Ground-state phase diagram of the hard-core lattice gas on the tetragonal lattice of chains

The infinite tetragonal lattice of chains consists of the integer points (x, y, z), with metric R² = 3x² + 3y² + z². Each site has an occupation n = 0 or 1, and H = Σ V nᵢnⱼ − Σ μ nᵢ, counting each pair once, with couplings labelled by symmetry class. No two particles may form a pair of class 1, 2, 3 or 3′.

class | R² | example | pairs per site
1 | 1 | (0,0,0) to (0,0,1) | 1
2 | 3 | (0,0,0) to (1,0,0) | 2
3 | 4 | (0,0,0) to (1,0,1), Δz = ±1 | 4
3′ | 4 | (0,0,0) to (0,0,2), Δz = ±2 | 1
4 | 6 | (0,0,0) to (1,1,0) | 2
5 | 7 | (0,0,0) to (1,0,2), Δz = ±2 | 4
5′ | 7 | (0,0,0) to (1,1,1), Δz = ±1 | 4

Bound the ground-state energy per site, E₀, for all real V₄, V₅, V₅′ and μ.

With spatial averages θ = ⟨n⟩ and P = ⟨nᵢnⱼ⟩, the energy per site is E = −μθ + 2V₄P₄ + 4V₅P₅ + 4V₅′P₅′. An inequality that holds in every state of a small cluster can be averaged over all the cluster's symmetry images. That makes it a linear constraint on these moments in any configuration, periodic or not. Below, a, b, c, … are the values on a cluster's sites, in order, and brackets give the classes of their pairs.

On the 4-site cluster a (0,0,−1), b (0,0,0), c (1,1,0), d (0,0,1) [ab, ad, bd excluded; bc in class 4; ac, cd in 5′], the integer N = a+b−c+d has ⟨N⟩ = 2θ and ⟨N²⟩ = 4θ − 2P₄ − 4P₅′, so N(N−1) ≥ 0 gives L₁ = θ − P₄ − 2P₅′ ≥ 0.
On the tetrahedron a (0,0,0), b (1,1,0), c (0,1,1), d (1,0,2) [ac, bc excluded; ab in 4; ad, bd in 5; cd in 5′], N = a+b+c−d has ⟨N⟩ = 2θ and ⟨N²⟩ = 4θ + 2P₄ − 4P₅ − 2P₅′, so N(N−1) ≥ 0 gives L₂ = θ + P₄ − 2P₅ − P₅′ ≥ 0.
On a (0,0,−1), b (1,0,−1), c (0,0,0), d (1,0,0), e (0,1,0), f (1,1,0), g (0,0,1), k (1,0,1) [ab, ac, ad, ae, ag, bc, bd, bf, bk, cd, ce, cg, ck, df, dg, dk, ef, eg, fk, gk excluded; cf, de in 4; ak, bg in 5; af, be, ek, fg in 5′], N = a+b+c+d+e+f+g+k has ⟨N⟩ = 8θ and ⟨N²⟩ = 8θ + 4P₄ + 4P₅ + 8P₅′, so (N−1)(N−2) ≥ 0 gives L₃ = 1 − 8θ + 2P₄ + 2P₅ + 4P₅′ ≥ 0.
On a (0,0,0), b (1,0,0), c (0,1,0), d (1,1,0), e (0,0,1), f (1,0,1), g (0,1,1), k (1,1,1) [ab, ac, ae, af, ag, bd, be, bf, bk, cd, ce, cg, ck, df, dg, dk, ef, eg, fk, gk excluded; ad, bc, ek, fg in 4; ak, bg, cf, de in 5′], N = a+b+c+d+e+f+g+k has ⟨N⟩ = 8θ and ⟨N²⟩ = 8θ + 8P₄ + 8P₅′, so (N−1)(N−2) ≥ 0 gives L₄ = 1 − 8θ + 4P₄ + 4P₅′ ≥ 0.

These, with the obvious P₄ ≥ 0, P₅ ≥ 0 and P₅′ ≥ 0, enclose a polytope with 7 vertices. As E is linear, its least value at a vertex bounds E₀ from below.

vertex | k with Lₖ = 0 | θ | P₄ | P₅ | P₅′ | E
I | 1, 2 | 0 | 0 | 0 | 0 | 0
II | 1, 2, 3, 4 | 1/4 | 1/4 | 1/4 | 0 | (2V₄ + 4V₅ − μ)/4
III | 1, 3 | 1/6 | 1/6 | 0 | 0 | (2V₄ − μ)/6
IV | 1, 2, 4 | 1/6 | 0 | 1/24 | 1/12 | (V₅ + 2V₅′ − μ)/6
V | 1, 3, 4 | 1/6 | 0 | 0 | 1/12 | (2V₅′ − μ)/6
VI | 2, 4 | 1/8 | 0 | 1/16 | 0 | (2V₅ − μ)/8
VII | 3, 4 | 1/8 | 0 | 0 | 0 | −μ/8

Periodic structures realize these:
I: the empty lattice.
II: particles only where 2x + 2y + z ≡ 0 mod 4 (4-site cell, space group I4/mmm).
III: particles only where 3x + 3y + z ≡ 0 mod 6 (6-site cell, space group I4/mmm).
IV: particles only where 2x + 3y − z ≡ 0 mod 6 (6-site cell, space group C2/m).
V: particles only where x + 3y + 2z ≡ 0 mod 6 (6-site cell, space group C2/m).
VI: particles only at (0,0,0), with periods (1,0,2), (−1,0,2), (0,2,0) (8-site cell, space group Cmmm).
VII: particles only at (0,0,0), with periods (1,1,2), (1,−1,2), (−1,1,2) (8-site cell, space group I4/mmm).

As all 7 are realized, the bound is always exact. A realized vertex is a ground state wherever no adjacent vertex (in brackets) is lower, for example:
V: μ ≥ 2V₅′ (I), 6V₄ + 12V₅ ≥ 4V₅′ + μ (II), V₄ ≥ V₅′ (III), V₅ ≥ 0 (IV), μ ≥ 8V₅′ (VII).
VI: μ ≥ 2V₅ (I), 4V₄ + 6V₅ ≥ μ (II), 8V₅′ ≥ 2V₅ + μ (IV), V₅ ≤ 0 (VII).
VII: μ ≥ 0 (I), 4V₄ + 8V₅ ≥ μ (II), 8V₄ ≥ μ (III), 8V₅′ ≥ μ (V), V₅ ≥ 0 (VI).

The last table starts from the box in which each moment has its own range, and admits the Lₖ by cluster size. It counts the region's vertices and those that a structure realizes. The searches whose results were kept took 0.06 s, with candidate clusters and inequalities already listed.

inequalities | vertices | realized | relative volume
none | 16 | 1 | 34000
up to 4 sites | 7 | 1 | 1240
up to 8 sites | 7 | 7 | 1.00